Seven quantum particles joined as a network of 10 bonds: bounds from springs

Seven distinguishable particles of mass 1 move in the two-dimensional continuum at zero total momentum. They are bonded along 12, 14, 16, 23, 27, 34, 35, 36, 45, 56, and H = Σpᵢ²/2mᵢ + Σ_bonds v(r), with ħ = 1. Bound the ground-state energy E for v = ln r and v = r³.

Bounds are rounded outwards (lower ones down, upper ones up), and the constants in their formulas in the safe direction. Percentages come from the printed numbers.

If the kinetic energy is at least Σap², with each p conjugate to its bond, then E is at least the sum of the lowest levels e(a) of ap² + v. The naive split divides each particle's 1/2m equally among its bonds. Any springs kr²/2 on the bonds give a split that wastes nothing: if their ground state has ⟨r²⟩ = D on a bond, then a = kD²/2 and p = Σₗ⟨rₗ·r⟩pₗ/⟨r²⟩ (optimized Hall–Post). In the tables D, a and e are rounded down in turn, and sums count each bond of a row. For k = 1 the normal modes' z = ω² solve (z − 3)(z⁵ − 17z⁴ + 108z³ − 314z² + 401z − 161) = 0, and are 0.711, 2.51, 3, 3.40, 4.57, 5.81, so Σω = ΣD ≈ 10.55.
bonds | naive a | D | a
12 | 1/6 + 1/6 = 1/3 | 1.085661 | 0.589329
14, 16 | 1/6 + 1/6 = 1/3 | 1.054359 | 0.555836
23 | 1/6 + 1/8 = 7/24 | 1.060168 | 0.561978
27 | 1/6 + 1/2 = 2/3 | 1.323345 | 0.875620
34, 36 | 1/8 + 1/6 = 7/24 | 0.978427 | 0.478659
35 | 1/8 + 1/6 = 7/24 | 0.964535 | 0.465163
45, 56 | 1/6 + 1/6 = 1/3 | 1.025981 | 0.526318

For v = ln r, scaling gives e(a) ≥ 0.526508 + (ln a)/2. The best springs obey k ∝ 1/D, solved by iteration (0.06 s) and rounded.
bond | naive e | e at k = 1 | tuned k | D | a | e
12 | −0.0228 | 0.26212 | 0.82 | 1.19094 | 0.58151 | 0.25544
14 (×2) | −0.0228 | 0.23286 | 0.88 | 1.11747 | 0.54944 | 0.22708
23 | −0.0896 | 0.23836 | 0.86 | 1.14445 | 0.56319 | 0.23943
27 | 0.3237 | 0.46009 | 0.57 | 1.72839 | 0.85138 | 0.44605
34 (×2) | −0.0896 | 0.15812 | 0.98 | 1.00299 | 0.49293 | 0.17281
35 | −0.0896 | 0.14382 | 1 | 0.98020 | 0.48039 | 0.15992
45 (×2) | −0.0228 | 0.20558 | 0.93 | 1.05812 | 0.52062 | 0.20014
Summing over bonds gives E ≥ −0.1487 (naive), 2.29751 (k = 1) and 2.30090 (tuned k). Parabolas α + 1.04 kr²/2 that touch v lie above it, so envelope theory gives Σα + Σω ≤ −4.5198 + 9.8270 × √1.04, and E ≤ 5.5019. A Gaussian with variances sD has ⟨H⟩ ≤ 2.4568/s + 5 ln s + 1.1687, so E ≤ 2.6159 at s = 0.491. Write it as exp(−ρ²/4s). Any function of this hyperradius ρ sees at most −0.81894∇² + 10 ln ρ − 10.827 in 12 dimensions, the operator that reproduces those terms, so E ≤ 2.5486.
Thus 2.30090 ≤ E ≤ 2.5486. Relative to ⟨T⟩ = 5, the three splits fall short by 54%, 5.0% and 5.0%, and the envelope misses by 59%. Tuning the springs closes 1% of the gap left at k = 1.

For v = r³, scaling gives e(a) ≥ 2.18746 a^(3/5). The best springs obey k ∝ √D, solved by iteration (0.06 s) and rounded.
bond | naive e | e at k = 1 | tuned k | D | a | e
12 | 1.131 | 1.59277 | 0.92 | 1.133006 | 0.590503 | 1.59467
14 (×2) | 1.131 | 1.53782 | 0.91 | 1.107497 | 0.558080 | 1.54155
23 | 1.044 | 1.54800 | 0.91 | 1.111053 | 0.561669 | 1.54749
27 | 1.715 | 2.01989 | 1 | 1.327351 | 0.880930 | 2.02723
34 (×2) | 1.044 | 1.40590 | 0.88 | 1.037590 | 0.473700 | 1.39714
35 | 1.044 | 1.38198 | 0.88 | 1.023982 | 0.461357 | 1.37518
45 (×2) | 1.131 | 1.48829 | 0.9 | 1.084044 | 0.528818 | 1.49253
Summing over bonds gives E ≥ 11.546 (naive), 15.40666 (k = 1) and 15.40701 (tuned k). Parabolas α + 2.7 kr²/2 that touch v lie below it, so envelope theory gives Σα + Σω ≥ −2.749 + 10.074 × √2.7, and E ≥ 13.804. A Gaussian with variances sD has ⟨H⟩ ≤ 2.5188/s + 43.784 s^(3/2), so E ≤ 15.472 at s = 0.271. Functions of its hyperradius see at most −0.83960∇² + 0.99271 ρ³ in 12 dimensions, so E ≤ 15.453.
Thus 15.40701 ≤ E ≤ 15.453. Relative to the best upper bound, the three splits fall short by 25%, 0.30% and 0.30%, and the envelope misses by 11%. Tuning the springs closes under 1% of the gap left at k = 1.